The order of the levels of a sum of two powers

In the continuum in three dimensions, H = −∇² + V(r) (ħ = 1, mass ½), with V(r) = r^(3/2) + 0.2√r. A level's label starts with its number of radial nodes plus one. In what order do the lowest levels come, and how short a proof does each step have?

Bounds are rounded outwards (lower ones down, upper ones up), and each staircase's heights away from the curve that it bounds, sometimes with an extra margin. Gaps between levels come from the printed numbers.

At a fixed energy ε, the reduced radial function obeys w″ = Qw, with Q = ℓ(ℓ + 1)/r² + (V − ε). By Sturm's theorem its zeros count the sector's levels below ε, and raising Q can only remove zeros. So a staircase above Q can prove that one level is below ε, and a staircase below Q that the next is above. The table lists consecutive levels from a validated integration, with the running number of states, not counting spin. It then gives the uncertified kinetic energy, the gap to the next level, between the middles of their intervals and relative to the lower one's kinetic energy, a separating ε, and the fewest steps found for the two staircases, with at most 60 each and round radii.

level | E between | states | ⟨T⟩ | gap | ε | steps
1s | 2.927 and 2.928 | 1 | 1.19 | 133% | 3.7 | 5 + 2
1p | 4.511 and 4.512 | 4 | 1.86 | 73% | 5.2 | 8 + 6
2s | 5.861 and 5.862 | 5 | 2.43 | 5.5% | – | none found
1d | 5.995 and 5.996 | 10 | 2.49 | 51% | 6.6 | 9 + 8
2p | 7.267 and 7.268 | 13 | 3.03 | 4.8% | – | none found
1f | 7.413 and 7.414 | 20 | 3.09 | 36% | 8 | 9 + 9
3s | 8.5397 and 8.5398 | 21 | 3.57 | 2.6% | – | none found
2d | 8.6333 and 8.6334 | 26 | 3.61 | 4.2% | – | none found
1g | 8.784 and 8.785 | 35 | 3.67 | – | – | –

Three of these pairs of staircases are written out below. On a step of height ±k², let a be k times its length. Then y = w′/w becomes k(y + k tanh a)/(k + y tanh a) for +k², and k(y − k tan a)/(k + y tan a) for −k². w starts at zero, and the last step adds a zero if it's entered with y < −k. A wall is an infinitely high step, which starts w at zero or ends the count. Each row gives the radius where a step ends, its height (proved in interval arithmetic), a, the new y and the zeros so far. The proof itself uses unrounded a and y.

For 1p < 5.2, Q = 2/r² − 5.2 + 0.2√r + r^(3/2), and a staircase above Q must give at least one zero:
r | height | a | y | zeros
0.35 | wall | – | ∞ | 0
0.65 | 11.46 | 1.016 | 4.408 | 0
0.94 | 0.22 | 0.1360 | 1.969 | 0
1.85 | −1.82 | 1.228 | −0.3553 | 0
2.3 | −1.03 | 0.4567 | −1.031 | 0
2.85 | 0.2 | 0.2460 | −2.080 | 0
4.1 | 3.63 | 2.382 | 2.826 | 1
∞ | wall | – | – | 1

For 2s > 5.2, Q = −5.2 + 0.2√r + r^(3/2), and a staircase below Q must give at most one zero:
r | height | a | y | zeros
0.64 | −5.21 | 1.461 | 0.2520 | 0
1.8 | −4.53 | 2.469 | 2.150 | 1
2.3 | −2.52 | 0.7937 | 0.2256 | 1
2.75 | −1.41 | 0.5343 | −0.4289 | 1
3.3 | −0.31 | 0.3062 | −0.7997 | 1
∞ | 1.15 | – | k ≈ 1.072 | 1

For 1d < 6.6, Q = 6/r² − 6.6 + 0.2√r + r^(3/2), and a staircase above Q must give at least one zero:
r | height | a | y | zeros
0.59 | wall | – | ∞ | 0
0.93 | 11.25 | 1.140 | 4.118 | 0
1.2 | 1.43 | 0.3229 | 2.165 | 0
1.45 | −0.89 | 0.2358 | 1.249 | 0
2.25 | −1.73 | 1.052 | −0.3963 | 0
2.7 | −1.01 | 0.4522 | −1.094 | 0
3.2 | 0.07 | 0.1323 | −2.323 | 0
4.6 | 3.98 | 2.793 | 2.202 | 1
∞ | wall | – | – | 1

For 2p > 6.6, Q = 2/r² − 6.6 + 0.2√r + r^(3/2), and a staircase below Q must give at most one zero:
r | height | a | y | zeros
0.45 | 3.71 | 0.8668 | 2.753 | 0
0.74 | −2.14 | 0.4242 | 1.131 | 0
2.25 | −3.71 | 2.908 | 1.845 | 1
2.65 | −2.54 | 0.6375 | 0.3580 | 1
3 | −1.68 | 0.4537 | −0.2414 | 1
3.4 | −0.84 | 0.3666 | −0.6601 | 1
4.1 | 0.21 | 0.3208 | −0.9363 | 1
∞ | 2.22 | – | k ≈ 1.490 | 1

For 1f < 8, Q = 12/r² − 8 + 0.2√r + r^(3/2), and a staircase above Q must give at least one zero:
r | height | a | y | zeros
0.86 | wall | – | ∞ | 0
1.25 | 9.21 | 1.184 | 3.663 | 0
1.55 | 1.31 | 0.3434 | 1.964 | 0
1.85 | −0.82 | 0.2717 | 1.067 | 0
2.6 | −1.7 | 0.9779 | −0.3919 | 0
3 | −1.12 | 0.4233 | −1.043 | 0
3.6 | 0.14 | 0.2245 | −2.496 | 0
4.9 | 3.79 | 2.531 | 2.157 | 1
∞ | wall | – | – | 1

For 3s > 8, Q = −8 + 0.2√r + r^(3/2), and a staircase below Q must give at most two zeros:
r | height | a | y | zeros
1.35 | −8.01 | 3.821 | 3.506 | 1
1.75 | −6.2 | 0.9960 | −0.1065 | 1
2.65 | −5.43 | 2.097 | 3.619 | 2
3 | −3.37 | 0.6425 | 0.9068 | 2
3.3 | −2.46 | 0.4705 | 0.08426 | 2
3.6 | −1.65 | 0.3854 | −0.4255 | 2
3.9 | −0.8 | 0.2683 | −0.7724 | 2
4.3 | 0.09 | 0.1200 | −1.064 | 2
∞ | 1.33 | – | k ≈ 1.153 | 2